A sum of squares for a Heisenberg magnet on a graph of nine sites and eleven bonds

Site i has spin sᵢ and spin vector Sᵢ (ħ = 1). Enclose the lowest eigenvalue E₀ of
  (a) H = 3S₁·S₂ + S₁·S₃ + S₂·S₄ + 2S₃·S₄ + S₃·S₅ + 2S₃·S₆ + 3S₄·S₇ + 3S₅·S₈ + 3S₆·S₇ + S₆·S₈ + 2S₇·S₉, with all spins 1/2
  (b) H = 2S₁·S₂ + S₁·S₃ + S₂·S₄ + 2S₃·S₄ + S₃·S₅ + 2S₃·S₆ + S₄·S₇ + 2S₅·S₈ + S₆·S₇ + S₆·S₈ + S₇·S₉, with all spins 1/2

Bounds are rounded outwards (lower ones down, upper ones up). Percentages come from the rounded numbers as printed.

(a) The aim is to write the energy as a constant plus squares A†A, whose means cannot be negative. Write [i j] for 4Sᵢ·Sⱼ. For spins ½, [i j]² = 3 − 2[i j] and [i j][j k] + [j k][i j] = 2[i k]. H is unchanged by the site permutation (1 5)(2 8)(4 6). Average the ground state over the group that this generates, and write ≃ between operators that then have equal means. Let K = 4H ≃ 6[1 2] + 2[1 3] + 2[2 4] + 4[3 4] + 6[4 7] + 2[7 9], and take
  A₁ = 8 + 2[3 4] + [3 5] + 2[3 6]
    A₁² = 91 + 24[3 4] + 14[3 5] + 24[3 6] + 4[4 5] + 8[4 6] + 4[5 6] ≃ 91 + 48[3 4] + 14[1 3] + 4[1 6] + 8[4 6] + 4[1 4]
  A₂ = 7 + 2[1 2] + [2 4]
    A₂² = 64 + 20[1 2] + 12[2 4] + 4[1 4]
  A₃ = 8 + 2[4 7] + 2[6 7] + [7 9]
    A₃² = 91 + 24[4 7] + 24[6 7] + 14[7 9] + 8[4 6] + 4[4 9] + 4[6 9] ≃ 91 + 48[4 7] + 14[7 9] + 8[4 6] + 8[4 9]
  A₄ = 9 + 3[1 2] + [1 3]
    A₄² = 111 + 36[1 2] + 16[1 3] + 6[2 3]
  A₅ = 2[3 5] + 3[3 8]
    A₅² = 39 − 8[3 5] + 12[5 8] − 18[3 8] ≃ 39 − 8[1 3] + 12[1 2] − 18[2 3]
Let W = 4A₁² + 8A₂² + 6A₃² + 3A₄² + A₅², and compare it with the energy term by term:
operator | coefficient in W | in 48K
[1 2] | 8·20 + 3·36 + 12 = 280 | 288
[1 3] | 4·14 + 3·16 − 8 = 96 | 96
[2 4] | 8·12 = 96 | 96
[3 4] | 4·48 = 192 | 192
[4 7] | 6·48 = 288 | 288
[7 9] | 6·14 = 84 | 96
[1 6] | 4·4 = 16 | 0
[4 6] | 4·8 + 6·8 = 80 | 0
[1 4] | 4·4 + 8·4 = 48 | 0
[4 9] | 6·8 = 48 | 0
[2 3] | 3·6 − 18 = 0 | 0
1 | 4·91 + 8·64 + 6·91 + 3·111 + 39 = 1794 | 0
So 48K ≃ W − 1794 + 8[1 2] + 12[7 9] − 16[1 6] − 80[4 6] − 48[1 4] − 48[4 9]. As ⟨W⟩ ≥ 0 and each bracket is −3 or 1, 4E₀ ≥ (−1794 − 24 − 36 − 16 − 80 − 48 − 48)/48 = −341/8 = −42.625.

For an upper bound, take 2a + 2b − c, where a = (1,2)(3,4)(5,8)(6,7), b = (1,2)(3,6)(4,7)(5,8), c = (1,2)(3,4)(5,8)(7,9) are products of singlets (↑↓ − ↓↑)/√2, with the free spin up. Between two of them, Sᵢ·Sⱼ is −3/4 or 3/4 times the overlap if their bonds link i to j in an odd or even number of steps, and otherwise 0. So
  ⟨a|H|a⟩ = (3/4)(−3 − 2 − 3 − 3) = −33/4
  ⟨a|b⟩ = 1/2, ⟨a|H|b⟩ = (3/8)(−3 − 2 − 2 − 3 − 3 − 3) = −6
  ⟨a|c⟩ = −1/2, ⟨a|H|c⟩ = (−3/8)(−3 − 2 − 3 − 3 − 2) = 39/8
  ⟨b|H|b⟩ = (3/4)(−3 − 2 − 3 − 3) = −33/4
  ⟨b|c⟩ = −1/4, ⟨b|H|c⟩ = (−3/16)(−3 − 2 − 2 − 3 − 3 − 3 − 2) = 27/8
  ⟨c|H|c⟩ = (3/4)(−3 − 2 − 3 − 2) = −15/2
and ⟨H⟩ = [4·(−33/4) + 8·(−6) − 4·(39/8) + 4·(−33/4) − 4·(27/8) − 15/2]/[4 + 8·(1/2) − 4·(−1/2) + 4 − 4·(−1/4) + 1] = −309/32 ≤ −9.6562.

Hence −10.6563 ≤ E₀ ≤ −9.6562, a gap of 10% of the trial energy's depth below the spectrum's mean (at 0). Numerically (uncertified) E₀ ≈ −10.0361, so the lower bound has 62% of the slack.

(b) Average as before. Let K = 4H ≃ 4[1 2] + 2[1 3] + 2[2 4] + 4[3 4] + 2[4 7] + [7 9], and take
  A₁ = 5 + [3 4] + [3 5] + [3 6]
    A₁² = 34 + 8[3 4] + 8[3 5] + 8[3 6] + 2[4 5] + 2[4 6] + 2[5 6] ≃ 34 + 16[3 4] + 8[1 3] + 2[1 6] + 2[4 6] + 2[1 4]
  A₂ = 5 + [4 7] + [6 7] + [7 9]
    A₂² = 34 + 8[4 7] + 8[6 7] + 8[7 9] + 2[4 6] + 2[4 9] + 2[6 9] ≃ 34 + 16[4 7] + 8[7 9] + 2[4 6] + 4[4 9]
  A₃ = 7 + 2[1 2] + [2 4]
    A₃² = 64 + 20[1 2] + 12[2 4] + 4[1 4]
Let W = 6A₁² + 3A₂² + 4A₃²:
operator | in W | in 24K
[1 2] | 4·20 = 80 | 96
[1 3] | 6·8 = 48 | 48
[2 4] | 4·12 = 48 | 48
[3 4] | 6·16 = 96 | 96
[4 7] | 3·16 = 48 | 48
[7 9] | 3·8 = 24 | 24
[1 6] | 6·2 = 12 | 0
[4 6] | 6·2 + 3·2 = 18 | 0
[1 4] | 6·2 + 4·4 = 28 | 0
[4 9] | 3·4 = 12 | 0
1 | 6·34 + 3·34 + 4·64 = 562 | 0
So 24K ≃ W − 562 + 16[1 2] − 12[1 6] − 18[4 6] − 28[1 4] − 12[4 9]. Thus 4E₀ ≥ (−562 − 48 − 12 − 18 − 28 − 12)/24 = −85/3 ≥ −28.3334.

For an upper bound, take 2a + 2b + c + d, where a = (1,2)(3,4)(5,8)(6,7), b = (1,2)(3,6)(4,7)(5,8), c = (1,2)(3,5)(4,7)(6,8), d = (1,3)(2,4)(5,8)(6,7). So
  ⟨a|H|a⟩ = (3/4)(−2 − 2 − 2 − 1) = −21/4
  ⟨a|b⟩ = 1/2, ⟨a|H|b⟩ = (3/8)(−2 − 2 − 2 − 1 − 2 − 1) = −15/4
  ⟨a|c⟩ = 1/4, ⟨a|H|c⟩ = (3/16)(−2 − 2 − 1 − 2 − 1 − 2 − 1 − 1) = −9/4
  ⟨a|d⟩ = 1/2, ⟨a|H|d⟩ = (3/8)(−2 − 1 − 1 − 2 − 2 − 1) = −27/8
  ⟨b|H|b⟩ = (3/4)(−2 − 2 − 1 − 2) = −21/4
  ⟨b|c⟩ = 1/2, ⟨b|H|c⟩ = (3/8)(−2 − 1 − 2 − 1 − 2 − 1) = −27/8
  ⟨b|d⟩ = 1/4, ⟨b|H|d⟩ = (3/16)(−2 − 1 − 1 − 2 − 2 − 1 − 2 − 1) = −9/4
  ⟨c|H|c⟩ = (3/4)(−2 − 1 − 1 − 1) = −15/4
  ⟨c|d⟩ = 1/8, ⟨c|H|d⟩ = (3/32)(−2 − 1 − 1 − 2 − 1 − 2 − 1 − 2 − 1 − 1) = −21/16
  ⟨d|H|d⟩ = (3/4)(−1 − 1 − 2 − 1) = −15/4
and ⟨H⟩ = [4·(−21/4) + 8·(−15/4) + 4·(−9/4) + 4·(−27/8) + 4·(−21/4) + 4·(−27/8) + 4·(−9/4) − 15/4 + 2·(−21/16) − 15/4]/[4 + 8·(1/2) + 4·(1/4) + 4·(1/2) + 4 + 4·(1/2) + 4·(1/4) + 1 + 2·(1/8) + 1] = −113/18 ≤ −6.2777.

Hence −7.0834 ≤ E₀ ≤ −6.2777, a gap of 13% of the trial energy's depth below the spectrum's mean (at 0). Numerically E₀ ≈ −6.5829, so the lower bound has 62% of the slack.